Completing the square for a Hulthén potential with exponential terms

(a) A particle in three dimensions has H = −∇² + V with V = −2/(e^r − 1) + e^(−2r) (ħ²/2m = 1). E₀ is its lowest energy. Bound E₀ from below by factorizing H, and from above by a trial state.
(b) As in (a), with V = −4/(e^r − 1) + e^(−2r).
(c) As in (a), with V = −6/(e^r − 1) + e^(−2r).

Bounds are rounded outwards (lower ones down, upper ones up). Gaps, and the percentages by which bounds miss, come from the rounded numbers as printed.

(a) The ground state has no node, so work among s states. On u = rψ, with u(0) = 0, H acts as −u″ + Vu. Put z = 1 − e^(−r) ∈ (0, 1), so that z′ = 1 − z and V = −2/z + 3 − 2z + z².

For real W(r), integrating ‖u′ + Wu‖² by parts gives H = A†A + U, with A = d/dr + W and U = V + W′ − W² (it is enough to treat u that vanish near r = 0). As A†A ≥ 0, E₀ ≥ inf U, and a number lies under U if the difference can be written with no negative term.

With W = a/z + b, U = −(a² + a)/z² + (−2ab + a − 2)/z + 3 − b² − 2z + z², and inf U is largest near a = −0.975 and b = 1.36. For W = 34/25 − 97/(100z),
  W′ = 97/(100z²) − 97/(100z) and W² = 9409/(10000z²) − 1649/(625z) + 1156/625
  U = 291/(10000z²) − 829/(2500z) + 719/625 − 2z + z²
  z²(U + 9/50) = 291/10000 − 829z/2500 + 1663z²/1250 − 2z³ + z⁴ = (z² − z + 1/6)² + (1 − z)(3/2500 + 11z/3750) + 11/90000 ≥ 0
so E₀ ≥ −9/50 = −0.18.

Upper bound. The mean energy of any trial state is at least E₀. The state u = z e^(−ar) has ⟨zⁿ⁺¹⟩/⟨zⁿ⟩ = (n + 3)/(2a + n + 3), and kinetic energy a(a + 1). So ⟨H⟩ = a(a + 1) − 2(a + 1) + 3 − 6/(2a + 3) + 6/((a + 2)(2a + 3)), which has a minimum near a = 0.395, and a = 2/5 gives E₀ ≤ 14/25 − 14/5 + 3 − 30/19 + 25/38 = −153/950 < −0.16105.

So −0.18000 ≤ E₀ ≤ −0.16105, a gap of 12% of the binding energy. Numerically (uncertified) E₀ ≈ −0.161168. On the same scale the lower bound misses it by 12%, and the upper by 0.073%. In the numerical state, ⟨A†A⟩ makes up 2% of E₀ + 9/50 and ⟨U + 9/50⟩ the other 98%.

(b) Put z = 1 − e^(−r) ∈ (0, 1), so that z′ = 1 − z and V = −4/z + 5 − 2z + z².

With W = a/z + b, U = −(a² + a)/z² + (−2ab + a − 4)/z + 5 − b² − 2z + z², and inf U is largest near a = −0.977 and b = 2.39. For W = 12/5 − 49/(50z),
  W′ = 49/(50z²) − 49/(50z) and W² = 2401/(2500z²) − 588/(125z) + 144/25
  U = 49/(2500z²) − 69/(250z) − 19/25 − 2z + z²
  z²(U + 51/25) = 49/2500 − 69z/250 + 32z²/25 − 2z³ + z⁴ = (z − 1/6)²[(z − 5/6)² + 1/450] + 67/270000 + 17z/6750 ≥ 0
so E₀ ≥ −51/25 = −2.04.

Upper bound. The state u = z e^(−ar) has ⟨zⁿ⁺¹⟩/⟨zⁿ⟩ = (n + 3)/(2a + n + 3), and kinetic energy a(a + 1). So ⟨H⟩ = a(a + 1) − 4(a + 1) + 5 − 6/(2a + 3) + 6/((a + 2)(2a + 3)), which has a minimum near a = 1.42, and a = 7/5 gives E₀ ≤ 84/25 − 48/5 + 5 − 30/29 + 150/493 < −1.9702.

So −2.0400 ≤ E₀ ≤ −1.9702, a gap of 3.5% of the binding energy. Numerically (uncertified) E₀ ≈ −1.97095. On the same scale the lower bound misses it by 3.5%, and the upper by 0.038%. In the numerical state, ⟨A†A⟩ makes up 2% of E₀ + 51/25 and ⟨U + 51/25⟩ the other 98%.

(c) Put z = 1 − e^(−r) ∈ (0, 1), so that z′ = 1 − z and V = −6/z + 7 − 2z + z².

With W = a/z + b, U = −(a² + a)/z² + (−2ab + a − 6)/z + 7 − b² − 2z + z², and inf U is largest near a = −0.986 and b = 3.42. For W = 171/50 − 49/(50z),
  W′ = 49/(50z²) − 49/(50z) and W² = 2401/(2500z²) − 8379/(1250z) + 29241/2500
  U = 49/(2500z²) − 173/(625z) − 11741/2500 − 2z + z²
  z²(U + 299/50) = 49/2500 − 173z/625 + 3209z²/2500 − 2z³ + z⁴ = (z − 1/6)²[(z − 5/6)² + 131/22500] + 1/6750 + 197z/67500 ≥ 0
so E₀ ≥ −299/50 = −5.98.

Upper bound. The state u = z e^(−ar) has ⟨zⁿ⁺¹⟩/⟨zⁿ⟩ = (n + 3)/(2a + n + 3), and kinetic energy a(a + 1). So ⟨H⟩ = a(a + 1) − 6(a + 1) + 7 − 6/(2a + 3) + 6/((a + 2)(2a + 3)), which has a minimum near a = 2.44, and a = 29/12 gives E₀ ≤ 1189/144 − 41/2 + 7 − 36/47 + 432/2491 < −5.8355.

So −5.9800 ≤ E₀ ≤ −5.8355, a gap of 2.5% of the binding energy. Numerically (uncertified) E₀ ≈ −5.83666. On the same scale the lower bound misses it by 2.5%, and the upper by 0.020%. In the numerical state, ⟨A†A⟩ makes up 3% of E₀ + 299/50 and ⟨U + 299/50⟩ the other 97%.